Testing a 2-RDM bound against second-order perturbation theory: 6 electrons in 5 orbitals of hydroxylamine with the three bonds at N each 32° out of plane

Hydroxylamine (H₃NO, SMILES NO), with the three bonds at N each 32° out of plane. Bond lengths in Å: N–O 1.43; N–H4 1.02. We keep 6 electrons in 5 localized RHF/6-31G* orbitals, and freeze the other 12. Filled in the mean field: 1 = σ(N–O), 2 = σ(N–H4), 3 = sp(N). Empty: 4 = σ*(N–O), 5 = σ*(N–H4).

H = Σ h_pq E_pq + ½ Σ (pq|rs)(E_pq E_rs − δ_qr E_ps), where E_pq = a_p†a_q + b_p†b_q, and a and b annihilate up and down electrons. Our bounds are for this finite model, defined by these rounded integrals, with h_pq = h_qp, (pq|rs) = (qp|rs) = (rs|pq) and all others zero. Repulsion integrals under 10 were replaced by their mean field. All energies are in millihartree.
h11 = −3434, h22 = −3489, h33 = −3272, h44 = −2738, h55 = −2407, h12 = −199, h13 = −153, h14 = −417, h15 = −15, h23 = −183, h24 = −63, h25 = −485, h34 = −49, h35 = −18, h45 = 24
(11|11) = 764, (11|22) = 458, (11|33) = 474, (11|44) = 692, (11|55) = 426, (22|22) = 775, (22|33) = 519, (22|44) = 497, (22|55) = 679, (33|33) = 767, (33|44) = 539, (33|55) = 496, (44|44) = 695, (44|55) = 465, (55|55) = 657
(12|12) = 19, (13|13) = 24, (14|14) = 201, (15|15) = 12, (23|23) = 32, (24|24) = 27, (25|25) = 172, (34|34) = 47, (35|35) = 37, (45|45) = 21
(11|12) = 32, (11|13) = 23, (11|14) = −53, (11|24) = 35, (11|25) = 93, (11|34) = 52, (11|35) = −16, (11|45) = 14, (22|12) = 19, (22|14) = 117, (22|15) = 20, (22|23) = 22, (22|24) = 17, (22|25) = 47, (22|34) = −20, (22|35) = 44, (33|13) = 19, (33|14) = 143, (33|15) = −13, (33|23) = 31, (33|24) = −12, (33|25) = 144, (33|35) = −17, (33|45) = −26, (44|12) = 22, (44|13) = 15, (44|24) = 24, (44|25) = 122, (44|34) = 34, (44|35) = −12, (55|12) = 11, (55|14) = 107, (55|15) = 15, (55|34) = −11, (55|35) = 33
(12|15) = 12, (12|24) = 21, (12|45) = 16, (13|14) = 16, (13|34) = 30, (14|25) = 57, (15|24) = 14, (15|45) = 15, (23|25) = 21, (23|35) = 25, (24|34) = 12, (24|45) = 21, (25|35) = −13, (34|35) = −14

To see why a bound on the energy E of the lowest singlet is loose, we weaken the correlation. Let F = Σ ε_p n_p, where ε is the diagonal of the Fock matrix, and replace H by F + λ(H − F). Does the bound get the energy right to second order in λ, and which conditions make it do so? The variational 2-RDM (two-electron reduced density matrix) lower bound, or bootstrap, is a semidefinite program. Its unknowns are the one- and two-body moments (expectation values), and it minimizes ⟨H⟩ under conditions that the true state meets. The moments that it finds, the minimizer, need not be those of any state. They can be taken real, and averaged over spin rotations. We start with the sum rules ⟨N⟩ = 6, ⟨E_pq N⟩ = 6⟨E_pq⟩ and ⟨S²⟩ = 0, and with ⟨O†O⟩ ≥ 0 for every O that removes two electrons (the P condition), adds two (Q) or moves one (G). At each step we try further conditions, shortlist them by their results, and from that list keep the cheapest that gains at least half as much as the best, as λ → 0 when we aim at weak coupling and otherwise at λ = 1.

For orbital 1, say, α1 = a1†a1, β1 = b1†b1, α1′ = 1 − α1, n1 = E11, m1 = 2 − n1, S1 is its spin, and z1, s1 and d1 project on zero, single and double occupation. A configuration lists the number of electrons in each orbital. The upper bound comes from a trial state, here the lowest singlet eigenvector, at −12478.186. Its main configurations, with their weights rounded down, are 22200 97.2%, 02220 1.3%, 20202 0.87%, 11211 0.19%, 22020 0.09%, 21102 0.06%. Numbers are computed in floating point unless they are called proved. Proved bounds are rounded outwards. Unproved energies and gains can be off by 1 in their last digit, as we round them so that they add up. Working uses the printed numbers, an expectation value given without working uses the unrounded moments, and a 0 may be a small number rounded.

The ε_p = h_pp + Σ_i [2(pp|ii) − (pi|pi)], summed over filled i, are −849, −811, −575, 443 and 574. The mean-field determinant has ⟨H⟩ = −12430.
Second-order perturbation theory lowers the energy by λ² times the sum over excitations of a squared matrix element divided by the rise in F. That is 201²/2584 ≈ 15.64 for 11→44, 172²/2770 ≈ 10.68 for 22→55, 4(57² − 57·14 + 14²)/2677 ≈ 3.96 for 12→45, 47²/2036 ≈ 1.08 for 33→44, 37²/2298 ≈ 0.60 for 33→55, 27²/2508 ≈ 0.29 for 22→44, 2·14²/2167 ≈ 0.18 for 33→45, 2·13²/2534 ≈ 0.13 for 23→55 and 0.18 for the rest, which add up to 32.74.

At λ = 1, ½ and ¼, the lowest singlet's energy less the determinant's, divided by λ², is −48.186, −38.670 and −35.408. The gaps that P, Q and G leave, divided by λ², are 2.028, 1.134 and 0.935. Their limit as λ → 0 comes from another semidefinite program, for the first- and second-order changes in the moments, and is 0.801. It isn't zero, so P, Q and G get even the second-order energy wrong.

Step 1. We aim at weak coupling, and look at λ = ¼, with the lowest eigenvector there as the trial state. We show a few of the moments, rounded, in units of 10⁻⁶. We mostly pick ones that differ a lot from the trial state's, or that a test below depends on.
moment | meaning | trial state | minimizer
d4 | σ*(N–O) doubly occupied | 498 | 525
z1 | σ(N–O) empty | 451 | 470
z2 | σ(N–H4) empty | 293 | 321
m2n4 | holes in σ(N–H4) times electrons in σ*(N–O) | 136 | 333
n4n5 | electrons in σ*(N–O) times electrons in σ*(N–H4) | 106 | 332
S2·S4 | spin correlation of σ(N–H4) and σ*(N–O) | 19 | 33
E52² | a pair from σ(N–H4) to σ*(N–H4) | −33799 | −34865
Against the trial state, the minimizer changes the terms of H that move no electrons by +0.061. Among the others, it saves most on moving a pair from σ(N–H4) to σ*(N–H4) (−0.046), then a pair from σ(N–O) to σ*(N–O) (−0.038), then a pair from σ(N–H4) to σ*(N–O) (−0.019).
With K = n4 + n5 electrons excited, ⟨K(K − 1)⟩/⟨K⟩ would be 1 for double excitations alone. It is 1.00 in the trial state and 1.26 in the minimizer, whose excitations come in larger bunches.

To leading order, a double excitation's probability is the square of its amplitude, the moment that moves two electrons from given filled to given empty spin orbitals. So the sum of those squares, divided by half the number of excited electrons, should be at most 1 to that order. It is 0.999 in the trial state and 1.032 in the minimizer, which gets more amplitude than it pays for in excited electrons.

To find the numbered tests, we scan thousands of simple inequalities at the minimizer, and pick a few that it breaks, favouring short ones with a large estimated gain.

(1) W = 2 S2·S5 − S2·S4 vanishes unless σ(N–H4) has an unpaired electron. If only orbital 5 has one too, W ≥ −3/2, and if only 4 has, W ≥ −¼. If both have, W is ¼ in the quartet and −¼ ± ½√7 in the doublets. So, rounding down, W ≥ −(13/8) s2.
⟨(13/8) s2 + 2 S2·S5 − S2·S4⟩ = (13/8)(71) + 2(−58) − 33 ≈ −34, which is impossible. The trial state gives 23.8. Mixing in 34/57.8 ≈ 59% of the trial state would repair it, so alone it can close at most that much of the gap.

(2) An odd number of electrons in σ*(N–H4) leaves a net spin. With Y = n5 − 1 and T = 2 S1 + 2 S4 + S5, Y + 2Tz is odd, so its square is at least 1, and averaging over rotations gives 3Y² + 4T² ≥ 3.
⟨Y²⟩ = ⟨1 − n5 + 2 d5⟩ = 1000000 − 751 + 2(330) = 999909
⟨T²⟩ = ⟨3 s1 + 3 s4 + ¾ s5 + 8 S1·S4 + 4 S1·S5 + 4 S4·S5⟩ = 3(88) + 3(81) + ¾(91) + 8(−60) + 4(17) + 4(−32) ≈ 35
⟨3Y² + 4T² − 3⟩ = 3(999909) + 4(35) − 3000000 = −133, which is impossible. The trial state gives 125. So alone it can close at most 133/258 ≈ 52% of the gap.

Erdahl's T1 condition is ⟨O†O + OO†⟩ ≥ 0 for any sum O of products of three annihilators. The three-body terms cancel. T2 is like T1, but for products of a creator followed by two annihilators. T2′ extends T2 by letting each of its two squares add its own single annihilators, on any of the same orbitals, to O. Braces limit O to some orbitals. Three sets in braces give the orbitals for each of O's three factors. Doublet or quartet limits O to that spin.
A condition's cost is its number of Lagrange multipliers: one for an equation or inequality, and r(r + 1)/2 for each spin block with r rows, which makes 1000 for P, Q and G.
Several candidates are chosen in advance, with each factor on all the filled or all the empty orbitals. They include two blocks of T2′ that we already expect, together, to get the second order right. To search for good orbitals for another condition, we estimate the gains of many choices at the λ that we look at, solve with up to three of the most promising, and list the best at that λ. Other candidates may just take the orbitals of a numbered test. In all we solve with 16 conditions, and list 12.
condition | cost | gap/λ² at 1 | at ½ | at ¼ | as λ → 0
(1) alone | 1 | 2.028 | 1.112 | 0.895 | 0.768
(2) alone | 1 | 2.028 | 1.131 | 0.920 | 0.784
quartet T1 | 55 | 2.028 | 1.134 | 0.935 | 0.801
T1 on {1,2,3}{4,5}{4,5} | 84 | 1.794 | 0.938 | 0.774 | 0.676
T2 on {4,5}†{1,2,3}{1,2,3} | 192 | 2.028 | 1.134 | 0.935 | 0.801
T2′ on {1,2,3}†{4,5}{4,5} | 259 | 1.300 | 0.417 | 0.186 | 0.073
T2 on {1,2,4}†{1,2}{4,5} | 378 | 1.425 | 0.527 | 0.370 | 0.300
T2 on {2,3,5} | 423 | 1.988 | 1.034 | 0.807 | 0.683
T2′ on {4,5}†{1,2,3}{1,2,3} | 427 | 1.614 | 0.572 | 0.275 | 0.123
T2′ on {1,2,4}†{1,2}{4,5} | 606 | 1.368 | 0.503 | 0.358 | 0.290
T2′ on {1,2,3}†{4,5}{4,5} plus T2′ on {4,5}†{1,2,3}{1,2,3} | 686 | 1.296 | 0.413 | 0.170 | 0.000
T2 on {1,2,3}†{1,2,3}{4,5} | 837 | 1.137 | 0.223 | 0.074 | 0.027
The cheapest that gets the second order right, to these digits, is T2′ on {1,2,3}†{4,5}{4,5} plus T2′ on {4,5}†{1,2,3}{1,2,3}. We keep T2′ on {1,2,3}†{4,5}{4,5}.

Step 2. We aim at weak coupling, and look at λ = ¼, with the lowest eigenvector there as the trial state.
moment | meaning | trial state | minimizer
n5 | electrons in σ*(N–H4) | 727 | 719
m2n4 | holes in σ(N–H4) times electrons in σ*(N–O) | 136 | 465
m2n5 | holes in σ(N–H4) times electrons in σ*(N–H4) | 1254 | 1309
n4n5 | electrons in σ*(N–O) times electrons in σ*(N–H4) | 106 | 487
E53² | a pair from sp(N) to σ*(N–H4) | −8500 | −9464
⟨K(K − 1)⟩/⟨K⟩ is 1.43, against 1.00 in the trial state.

The ratio of squared amplitudes to excited pairs is now 0.999.

(3) This tests the amplitude for moving a pair from σ(N–H4) to sp(N) with the T1 operators u = a2b2a5 and v = a3b3a5, writing (u,v) for ⟨u†v + vu†⟩.
(u,u) = ⟨α2β2α5 + α2′β2′α5′⟩ = ⟨½ n5 + z2 − ½ m2n5⟩ = ½(719) + 296 − ½(1309) = 1
(v,v) = ⟨α3β3α5 + α3′β3′α5′⟩ = ⟨½ n5 + z3 − ½ m3n5⟩ = ½(719) + 69 − ½(162) = 347.5
(u,v) = ⟨a3†b3†b2a2⟩ = ⟨½ E32²⟩ = ½(193) = 96.5
For O = 4u − v, (O,O) = 16(1) + 347.5 − 8(96.5) = −408.5, which is impossible. The trial state gives 145.

(4) This tests the amplitude for moving two electrons from σ(N–O) and σ*(N–O) to σ(N–H4) and σ*(N–H4) with the T2′ operators u = E15a2, v = n5a4 and w = m2a4.
(u,u) = ⟨m2 − ½ m1m2 + ½ m1n5 − ½ m2n5 − 2 S1·S5⟩ = 699 − ½(367) + ½(371) − ½(1309) − 2(38) = −29.5, which is already impossible
(v,v) = ⟨n5 + 2 d5⟩ = 719 + 2(318) = 1355
(w,w) = ⟨m2 + 2 z2⟩ = 699 + 2(296) = 1291
(u,v) = ⟨−½ E51E24⟩ = −½(−78) = 39
(u,w) = ⟨½ E51E24⟩ = ½(−78) = −39
(v,w) = ⟨m2n5⟩ = 1309
For O = u − v + w, (O,O) = −29.5 + 1355 + 1291 − 2(39) + 2(−39) − 2(1309) = −157.5, which is impossible. The trial state gives 119.

We can ask that a few orbitals have a positive reduced density matrix, with only the electron numbers and spins that the other orbitals can complete. Its higher moments are new unknowns, shared with any other condition on those orbitals.
We solve with 14 conditions, and list 9.
condition | cost | gap/λ² at 1 | at ½ | at ¼ | as λ → 0
(3) for every choice of orbitals | 60 | 1.228 | 0.381 | 0.156 | 0.045
T1 on {1,2,3}{4,5}{4,5} | 84 | 1.248 | 0.381 | 0.164 | 0.061
quartet T2 on {1,2,4,5} | 300 | 0.654 | 0.130 | 0.045 | 0.004
T2 on {4,5}†{1,2,3}{4,5} | 378 | 0.987 | 0.220 | 0.078 | 0.009
T2′ on {4,5}†{1,2,3}{1,2,3} | 427 | 1.296 | 0.413 | 0.170 | 0.000
density matrix of {1,2,4,5} | 475 | 0.217 | 0.030 | 0.005 | 0.000
all of T1 | 875 | 0.318 | 0.069 | 0.022 | 0.006
T2′ on {1,4,5}†{4,5}{1,2,5} | 981 | 0.777 | 0.178 | 0.064 | 0.009
doublet T2 on {1,2,4,5}†{2,5}{1,2,4} | 990 | 0.925 | 0.244 | 0.093 | 0.019
The cheapest that gets the second order right, to these digits, is T2′ on {4,5}†{1,2,3}{1,2,3}. We keep quartet T2 on {1,2,4,5}.

Step 3. We aim at full strength, and look at λ = 1. The unit is now 10⁻⁵.
moment | meaning | trial state | minimizer
m2n5 | holes in σ(N–H4) times electrons in σ*(N–H4) | 3910 | 4046
m3n5 | holes in sp(N) times electrons in σ*(N–H4) | 384 | 636
n4n5 | electrons in σ*(N–O) times electrons in σ*(N–H4) | 308 | 632
E32² | a pair from σ(N–H4) to sp(N) | 498 | 581
E51E42 | electrons from σ(N–O) to σ*(N–H4) and from σ(N–H4) to σ*(N–O) | 103 | −176
Against the trial state, the minimizer changes the terms of H that move no electrons by +1.48. Among the others, it saves most on moving two electrons from σ(N–O) and σ(N–H4) to σ*(N–O) and σ*(N–H4) (−0.38), then a pair from sp(N) to σ*(N–H4) (−0.29), then a pair from σ(N–O) to σ*(N–O) (−0.27).

(5) This tests the amplitude for moving a pair from σ(N–H4) to sp(N) with the T1 operators u = a2b2a5, v = a2a5b5 and w = a3b3a5.
(u,u) = ⟨α2β2α5 + α2′β2′α5′⟩ = ⟨½ n5 + z2 − ½ m2n5⟩ = ½(2361) + 916 − ½(4046) = 73.5
(v,v) = ⟨α2α5β5 + α2′α5′β5′⟩ = ⟨½ m2 + d5 − ½ m2n5⟩ = ½(2164) + 1047 − ½(4046) = 106
(w,w) = ⟨α3β3α5 + α3′β3′α5′⟩ = ⟨½ n5 + z3 − ½ m3n5⟩ = ½(2361) + 200 − ½(636) = 1062.5
(u,v) = ⟨b5†b2α2′ − b5†b2α5⟩ = ⟨−½ E52n5 + ½ E52m2⟩ = −½(151) + ½(98) = −26.5
(u,w) = ⟨a3†b3†b2a2⟩ = ⟨½ E32²⟩ = ½(581) = 290.5
(v,w) = ⟨−a2†b5†b3a3⟩ = ⟨−½ E23E53⟩ = −½(−35) = 17.5
For O = 4u + v − w, (O,O) = 16(73.5) + 106 + 1062.5 + 8(−26.5) − 8(290.5) − 2(17.5) = −226.5, which is impossible. The trial state gives 388.

We solve with 11 conditions, and list 7.
condition | cost | gap/λ² at 1 | at ½ | at ¼ | as λ → 0
T1 on {2,3,5} | 37 | 0.619 | 0.127 | 0.044 | 0.004
T1 on {1,2,3}{4,5}{4,5} | 84 | 0.654 | 0.130 | 0.045 | 0.004
T2′ on {4,5}†{1,2,3}{1,2,3} | 427 | 0.648 | 0.129 | 0.044 | 0.000
T2′ on {2,3,5} | 606 | 0.615 | 0.120 | 0.042 | 0.004
T2 on {1,2,3}†{1,2,3}{4,5} | 837 | 0.566 | 0.090 | 0.027 | 0.002
quartet T2 | 1275 | 0.137 | 0.019 | 0.004 | 0.000
T2 on {1,2,3,4}†{1,3,5}{2,3,5} | 1896 | 0.512 | 0.097 | 0.032 | 0.003
The cheapest that gets the second order right, to these digits, is T2′ on {4,5}†{1,2,3}{1,2,3}. We keep quartet T2.

At λ = 1 the gap is now 0.137, and the error in the second-order energy has gone from 0.801 to 0.000. Leaving out each addition in turn would lose 0.000, 0.000 and 0.517 at λ = 1. For comparison, P, Q and G would leave 0.497 with all of T1 at a cost of 875, or 0.011 with all of T2′ at a cost of 10455.

For the conditions that we kept, the Lagrange multipliers write H as a constant plus terms with nonnegative expectation values (a sum-of-squares certificate, too long to print). Rounding them and the trial state, checking in exact arithmetic and rounding the result outwards proves −12478.323 ≤ E ≤ −12478.186.
Evaluating the certificate in the trial state shows where the remaining gap is, rounded so as to add up: 0.015 in P, 0.016 in Q, 0.055 in G, 0.001 in T2′ on {1,2,3}†{4,5}{4,5} and 0.050 in quartet T2. The other condition has under 0.001.